From D towards DQG, one inequality at a time: the pentazolate ion (N₅⁻), (6e, 5o)

The model geometry is planar D5h, with these bond lengths in Å: N1–N2, N1–N5, N2–N3, N3–N4, N4–N5 1.31. H is the Coulomb Hamiltonian of 6 electrons in the 5 natural orbitals of a ¹A₁ CASSCF/def2-SVP solution, with 15 inner orbitals (9 a₁, 6 b₂) kept full. This finite model is defined by its integrals in double precision, and its lower bounds say nothing about the continuum.

Orbitals (C2v labels; main atomic weights):
1 (b₁): π(N–N); N 2p 100%
2 (a₂): π(N2–N3, N4–N5); N2/N5 2p 72%, N3/N4 2p 27%
3 (b₁): π(N–N); N3/N4 2p 52%, N1 2p 40%
4 (a₂): π*(N–N); N3/N4 2p 72%, N2/N5 2p 28%
5 (b₁): π*(N1–N2, N1–N5); N2/N5 2p 52%, N1 2p 40%

The determinant Φ with occupations |22200⟩ lies at −271.9581 hartree. E is H's lowest singlet eigenvalue, in millihartree (mEh) from there, and −E will be called the correlation energy. Starting from the D lower bound, how much does each short violated inequality of type Q or G buy?

Energy bounds are rounded outwards (lower ones down, upper ones up). The gaps and percentages that follow come from the printed numbers.

⟨H⟩ is linear in the one- and two-electron density matrices (the moments), so its minimum under conditions that every state obeys is a lower bound, here certified in interval arithmetic. The minimizing moments are called the optimum. With annihilators a, occupations n = a†a and their total N, ⟨B†B⟩ ≥ 0 for any linear combination B of monomials aa (D), a†a† (Q) or a†a (G). The moments are spin-invariant, and obey the sum rules ⟨X(N − 6)⟩ = ⟨XS_z⟩ = 0 for X = 1 or a†a.

Full CI (28 ¹A₁ functions) gives a state Ψ with the leading weights |22200⟩ 0.926, |11211⟩ 0.012, |21111⟩ 0.0095, |20220⟩ 0.0086, |20202⟩ 0.0086, |22020⟩ 0.0086 and occupations 1.966, 1.942, 1.942, 0.075, 0.075. Ψ proves E ≤ −68.56 and is numerically exact, so a lower bound's gap to that is its own slack. D gives E ≥ −1512.8, a gap of 2107% of the correlation energy, and DQG gives E ≥ −74.48 (8.6%, in 0.02 s). Each step below finds a few monomials that expose a violation in the last optimum, imposes the condition on all their combinations (a small block of its matrix), and minimizes again. Progress is given as a share of the way from D to DQG. Moments are uncertified, and those of the D optimum include the occupations 2.823, 1.500, 1.500, 0.088, 0.088.

Step 1. The optimum violates G on orbitals 1 [π(N–N)] and 2 [π(N2–N3, N4–N5)]. Take B₁ = a†₂↓a₁↓ and B₂ = a†₁↑a₂↑.
rounded mean of | Ψ | D
B₁†B₁ = n₁↓(1−n₂↓) = n₁↓ − n₁↓n₂↓ | 0.029 | 0.000
B₂†B₂ = (1−n₁↑)n₂↑ = n₂↑ − n₁↑n₂↑ | 0.017 | −0.662
B₁†B₂ = a†₁↓a₂↓a†₁↑a₂↑ = a†₁↑a†₁↓a₂↓a₂↑ | 0.009 | −2.058
The last column's −0.662 for B₂ is already impossible, and the cross term makes it worse. For B = B₁ + B₂, ⟨B†B⟩ = 0.000 − 0.662 − 2×2.058 = −4.778, against 0.064 in Ψ. Then E ≥ −1447.0, up by 65.8, and 4.6% of the way.

Step 2. The optimum violates G on orbitals 1, 3 [π(N–N)]. Take B₁ = a†₁↑a₃↓ and B₂ = a†₃↑a₁↓.
rounded mean of | Ψ | after step 1
B₁†B₁ = (1−n₁↑)n₃↓ = n₃↓ − n₁↑n₃↓ | 0.011 | 0.087
B₂†B₂ = n₁↓(1−n₃↑) = n₁↓ − n₁↓n₃↑ | 0.023 | 0.000
B₁†B₂ = a†₃↓a₁↑a†₃↑a₁↓ = −a†₃↑a†₃↓a₁↓a₁↑ | −0.009 | 2.665
In the last column B₂ has a mean square of about zero, which by Cauchy–Schwarz leaves no room for such a cross term. For B = B₁ − B₂, ⟨B†B⟩ = 0.087 + 0.000 − 2×2.665 = −5.243, against 0.052 in Ψ. Then E ≥ −1140.2, up by 306.8, and 26% of the way.

Step 3. The optimum violates Q on orbitals 1, 3 [π(N–N)]. Take B₁ = a†₁↑a†₃↓ and B₂ = a†₁↓a†₃↑.
rounded mean of | Ψ | after step 2
B₁†B₁ = (1−n₁↑)(1−n₃↓) = 1 − n₁↑ − n₃↓ + n₁↑n₃↓ | 0.006 | −0.178
B₂†B₂ = (1−n₁↓)(1−n₃↑) = 1 − n₁↓ − n₃↑ + n₁↓n₃↑ | 0.006 | −0.178
B₁†B₂ = a₃↓a₁↑a†₁↓a†₃↑ = a†₁↓a†₃↑a₃↓a₁↑ | −0.006 | 0.892
The last column's −0.178 for B₁ is already impossible, and the cross term makes it worse. For B = B₁ − B₂, ⟨B†B⟩ = −0.178 − 0.178 − 2×0.892 = −2.140, against 0.024 in Ψ. Then E ≥ −971.8, up by 168.4, and 38% of the way.

Step 4. The optimum violates G on orbitals 2 [π(N2–N3, N4–N5)] and 3 [π(N–N)]. Take B₁ = a†₃↑a₂↓ and B₂ = a†₂↑a₃↓.
rounded mean of | Ψ | after step 3
B₁†B₁ = n₂↓(1−n₃↑) = n₂↓ − n₂↓n₃↑ | 0.027 | 0.032
B₂†B₂ = (1−n₂↑)n₃↓ = n₃↓ − n₂↑n₃↓ | 0.027 | −0.001
B₁†B₂ = a†₂↓a₃↑a†₂↑a₃↓ = −a†₂↑a†₂↓a₃↓a₃↑ | −0.017 | 0.805
The last column's −0.001 for B₂ is already impossible, and the cross term makes it worse. For B = B₁ − B₂, ⟨B†B⟩ = 0.032 − 0.001 − 2×0.805 = −1.579, against 0.088 in Ψ. Then E ≥ −899.4, up by 72.4, and 43% of the way.

Step 5. The optimum violates G on orbitals 1 [π(N–N)], 2 [π(N2–N3, N4–N5)] and 5 [π*(N1–N2, N1–N5)]. Take B₁ = a†₁↑a₂↑ and B₂ = a†₂↓a₅↓.
rounded mean of | Ψ | after step 4
B₁†B₁ = (1−n₁↑)n₂↑ = n₂↑ − n₁↑n₂↑ | 0.017 | 0.059
B₂†B₂ = (1−n₂↓)n₅↓ = n₅↓ − n₂↓n₅↓ | 0.016 | −0.085
B₁†B₂ = a†₂↑a₁↑a†₂↓a₅↓ = a†₂↑a†₂↓a₅↓a₁↑ | 0.000 | −0.966
The last column's −0.085 for B₂ is already impossible, and the cross term makes it worse. For B = B₁ + B₂, ⟨B†B⟩ = 0.059 − 0.085 − 2×0.966 = −1.958, against 0.033 in Ψ. Then E ≥ −892.7, up by 6.7, and 43% of the way.

Step 6. The optimum violates G on orbitals 1 [π(N–N)], 2 [π(N2–N3, N4–N5)], 3 [π(N–N)] and 4 [π*(N–N)]. Take B₁ = a†₁↑a₃↑ and B₂ = a†₂↓a₄↓.
rounded mean of | Ψ | after step 5
B₁†B₁ = (1−n₁↑)n₃↑ = n₃↑ − n₁↑n₃↑ | 0.017 | −0.155
B₂†B₂ = (1−n₂↓)n₄↓ = n₄↓ − n₂↓n₄↓ | 0.016 | −0.214
B₁†B₂ = a†₃↑a₁↑a†₂↓a₄↓ = −a†₂↓a†₃↑a₄↓a₁↑ | 0.000 | 0.660
The last column's −0.214 for B₂ is already impossible, and the cross term makes it worse. For B = B₁ − B₂, ⟨B†B⟩ = −0.155 − 0.214 − 2×0.660 = −1.689, against 0.033 in Ψ. Then E ≥ −840.7, up by 52.0, and 47% of the way.

Step 7. The optimum violates G on orbitals 1, 3 [π(N–N)] and 5 [π*(N1–N2, N1–N5)]. Take B₁ = a†₃↓a₅↓ and B₂ = a†₁↑a₃↑.
rounded mean of | Ψ | after step 6
B₁†B₁ = (1−n₃↓)n₅↓ = n₅↓ − n₃↓n₅↓ | 0.016 | 0.083
B₂†B₂ = (1−n₁↑)n₃↑ = n₃↑ − n₁↑n₃↑ | 0.017 | 0.035
B₁†B₂ = a†₅↓a₃↓a†₁↑a₃↑ = a†₁↑a†₅↓a₃↓a₃↑ | 0.000 | 0.486
In the last column the cross term's size exceeds the Cauchy–Schwarz limit √(0.083×0.035) = 0.054. For B = B₁ − B₂, ⟨B†B⟩ = 0.083 + 0.035 − 2×0.486 = −0.854, against 0.033 in Ψ. Then E ≥ −824.7, up by 16.0, and 48% of the way.

Step 8. The optimum violates G on orbitals 1 [π(N–N)], 2 [π(N2–N3, N4–N5)], 3 [π(N–N)] and 4 [π*(N–N)]. Take B₁ = a†₃↓a₄↓ and B₂ = a†₁↑a₂↑.
rounded mean of | Ψ | after step 7
B₁†B₁ = (1−n₃↓)n₄↓ = n₄↓ − n₃↓n₄↓ | 0.016 | 0.080
B₂†B₂ = (1−n₁↑)n₂↑ = n₂↑ − n₁↑n₂↑ | 0.017 | 0.037
B₁†B₂ = a†₄↓a₃↓a†₁↑a₂↑ = a†₁↑a†₄↓a₃↓a₂↑ | 0.000 | 0.587
In the last column the cross term's size exceeds the Cauchy–Schwarz limit √(0.080×0.037) = 0.054. For B = B₁ − B₂, ⟨B†B⟩ = 0.080 + 0.037 − 2×0.587 = −1.057, against 0.033 in Ψ. Then E ≥ −790.1, up by 34.6, and 50% of the way.

Step 9. The optimum violates G on orbitals 1 [π(N–N)], 2 [π(N2–N3, N4–N5)] and 3 [π(N–N)]. Take B₁ = a†₃↑a₂↓ and B₂ = a†₁↑a₂↓.
rounded mean of | Ψ | after step 8
B₁†B₁ = n₂↓(1−n₃↑) = n₂↓ − n₂↓n₃↑ | 0.027 | 0.196
B₂†B₂ = (1−n₁↑)n₂↓ = n₂↓ − n₁↑n₂↓ | 0.011 | −0.077
B₁†B₂ = −n₂↓a†₁↑a₃↑ | 0.000 | 0.458
The last column's −0.077 for B₂ is already impossible, and the cross term makes it worse. For B = B₁ − B₂, ⟨B†B⟩ = 0.196 − 0.077 − 2×0.458 = −0.797, against 0.038 in Ψ. Then E ≥ −789.2, up by 0.9, and 50% of the way.

Step 10. The optimum violates G on orbitals 1 [π(N–N)], 2 [π(N2–N3, N4–N5)], 3 [π(N–N)] and 4 [π*(N–N)]. Take B₁ = a†₃↑a₂↓ and B₂ = a†₁↑a₄↓.
rounded mean of | Ψ | after step 9
B₁†B₁ = n₂↓(1−n₃↑) = n₂↓ − n₂↓n₃↑ | 0.027 | 0.179
B₂†B₂ = (1−n₁↑)n₄↓ = n₄↓ − n₁↑n₄↓ | 0.009 | 0.152
B₁†B₂ = a†₂↓a₃↑a†₁↑a₄↓ = −a†₁↑a†₂↓a₄↓a₃↑ | 0.000 | −0.482
In the last column the cross term's size exceeds the Cauchy–Schwarz limit √(0.179×0.152) = 0.165. For B = B₁ + B₂, ⟨B†B⟩ = 0.179 + 0.152 − 2×0.482 = −0.633, against 0.036 in Ψ. Then E ≥ −772.7, up by 16.5, and 51% of the way.

Some later steps, taken in the same way:
step | type | the block's lowest eigenvalue | E ≥ | of the way | gap over −E
15 | G | −0.29 | −648.3 | 60% | 846%
20 | Q | −0.19 | −472.2 | 72% | 589%
30 | G | −0.12 | −411.1 | 77% | 500%
40 | Q | −0.10 | −358.4 | 80% | 423%

At step 10, withdrawing the block of step 1, 2, 3, 4, 5, 6, 7, 8, 9 or 10 would cost 178.9, 119.1, 1.2, 1.5, 42.0, 30.0, 63.0, 14.9, 0.2 or 16.5 mEh. After step 40, the whole matrices still have an eigenvalue of −0.31 in Q and −0.76 in G.